How much charge puts BeLi⁶⁺'s 3dδ level at −2?

An electron in ℝ³ has H = −½Δ − λ(4/r_A + 3/r_B) in atomic units, with A and B fixed 1 apart. 3dδ is the lowest level with axial angular momentum 2. We enclose the coupling λ at which its energy is −2.

Bounds are rounded outwards (lower ones down, upper ones up), and the denominator ⟨P·WP⟩ is rounded down. Gaps come from the printed bounds.

Put ξ = r_A+r_B, η = r_B−r_A and ψ = (x+iy)²e^(−ξ)P(ξ,η), with AB along z. Times 2r_Ar_B, the equation becomes LP = λWP, with W = 7ξ + η ≥ 6 and
LP = −(ξ²−1)(P_ξξ − 2P_ξ) − 6ξ(P_ξ − P) − (1−η²)(P_ηη − P) + 6ηP_η.
L is symmetric for the weight [(ξ²−1)(1−η²)]²e^(−2ξ), under which ξ and η are independent, with ⟨ξ⟩ = 77/26, ⟨ξ²⟩ = 257/26, ⟨ξ³⟩ = 1927/52, ⟨ξ⁴⟩ = 2017/13, ⟨η²⟩ = 1/7, ⟨η⁴⟩ = 1/21, ⟨η⁶⟩ = 5/231 and ⟨η⁸⟩ = 5/429.

λ is the lowest eigenvalue of this problem, and Temple's bound needs a floor ρ under the second. The values of 1/λ are the eigenvalues of the attraction relative to −½Δ + 2. For one charge Z they are (1/2)Z times 1/3 (once), 1/4, 1/5, …, from hydrogen's levels at m = 2. By Weyl's inequality, the sum's second is at most A's second plus B's first. So 1/λ₂ ≤ (2)(1/4) + (3/2)(1/3), and ρ = 1 will do. Adding the two top ones already gives λ ≥ 6/7.

L acts as
L(1) = 1 + 6ξ − η²,
L(η) = 7η + 6ξη − η³,
L(ξ) = −2 − 5ξ + 8ξ² − ξη²,
L(η²) = −2 + 15η² + 6ξη² − η⁴,
so P = 22 + ξ + 4η + 2η² has LP = 16 + 127ξ + 28η + 8ξ² + 24ξη + 8η² + 11ξη² − 4η³ − 2η⁴ and WP = 154ξ + 22η + 7ξ² + 29ξη + 4η² + 14ξη² + 2η³.
Then ⟨P·LP⟩/⟨P·WP⟩ ≈ 12303.75/13718.33, the mean, is between 0.89688 and 0.89689, so λ ≤ 0.89689. The residual f = LP − 0.9WP is
16 − 11.6ξ + 8.2η + 1.7ξ² − 2.1ξη + 4.4η² − 1.6ξη² − 5.8η³ − 2η⁴.
Averaged over η, f² is about 279.459 − 395.180ξ + 196.828ξ² − 40.2171ξ³ + 2.89000ξ⁴, and its exact coefficients give ⟨f²⟩ ≤ 12.8. The variance is at most ⟨f²/W⟩/⟨P·WP⟩, and W ≥ 6 puts that under 12.8/(6×13718.33) ≤ 0.000156. Temple's bound, mean − variance/(ρ − mean), is λ ≥ 0.89688 − 0.000156/(1 − 0.89689) ≥ 0.8953.

Goerisch's device recovers what W ≥ 6 wastes: for any polynomial w, ⟨f²/W⟩ ≤ 2⟨fw⟩ − ⟨Ww²⟩ + ⟨(f−Ww)²⟩/6. From 2.14 at w = 0, the best w of degrees (0,1) in ξ and η gives 1.83 (λ ≥ 0.89558), (1,2) gives 1.14 (λ ≥ 0.89607), (1,4) gives 1.11 (λ ≥ 0.89609), (2,6) gives 0.653 (λ ≥ 0.89641) and (4,8) gives 0.526 (λ ≥ 0.89650).

At w = 0, dropping any term but the 22 from 22 + ξ + 4η + 2η² leaves [0.887, 0.898] without 4η, [0.8891, 0.8975] without ξ and [0.8928, 0.8971] without 2η².

Lehmann's method maximizes Temple's bound over all P of given degrees in ξ and η, still with ρ = 1. The small w has the same degrees as P, and the large w, which the gap refers to, one more in ξ and two more in η. Each row raises whichever degree turns out to help more.
degrees | λ ≥ (small w) | λ ≥ (large w) | λ ≤ | gap/λ | time
(0,0) | 0.8810 | 0.8917 | 0.8985 | 0.76% | 1 ms
(1,0) | 0.8864 | 0.8941 | 0.8980 | 0.43% | 2 ms
(1,1) | 0.8937 | 0.8958 | 0.8970 | 0.13% | 4 ms
(1,2) | 0.89620 | 0.89653 | 0.89688 | 0.039% | 7 ms
(2,2) | 0.896706 | 0.896775 | 0.896845 | 0.0078% | 10 ms
(3,2) | 0.896793 | 0.896820 | 0.896842 | 0.0025% | 30 ms
(4,2) | 0.896811 | 0.896830 | 0.896842 | 0.0013% | 40 ms
(4,3) | 0.8968333 | 0.8968365 | 0.8968406 | 0.00046% | 70 ms
(5,3) | 0.8968378 | 0.8968391 | 0.8968405 | 0.00016% | 0.1 s

By scaling, charges 4 and 3 at the distance λ have the energy (−2)/λ². By the virial theorem, distance times energy falls as they part, so BeLi⁶⁺ at 1 has 3dδ below (−2)/0.896841 ≤ −2.230.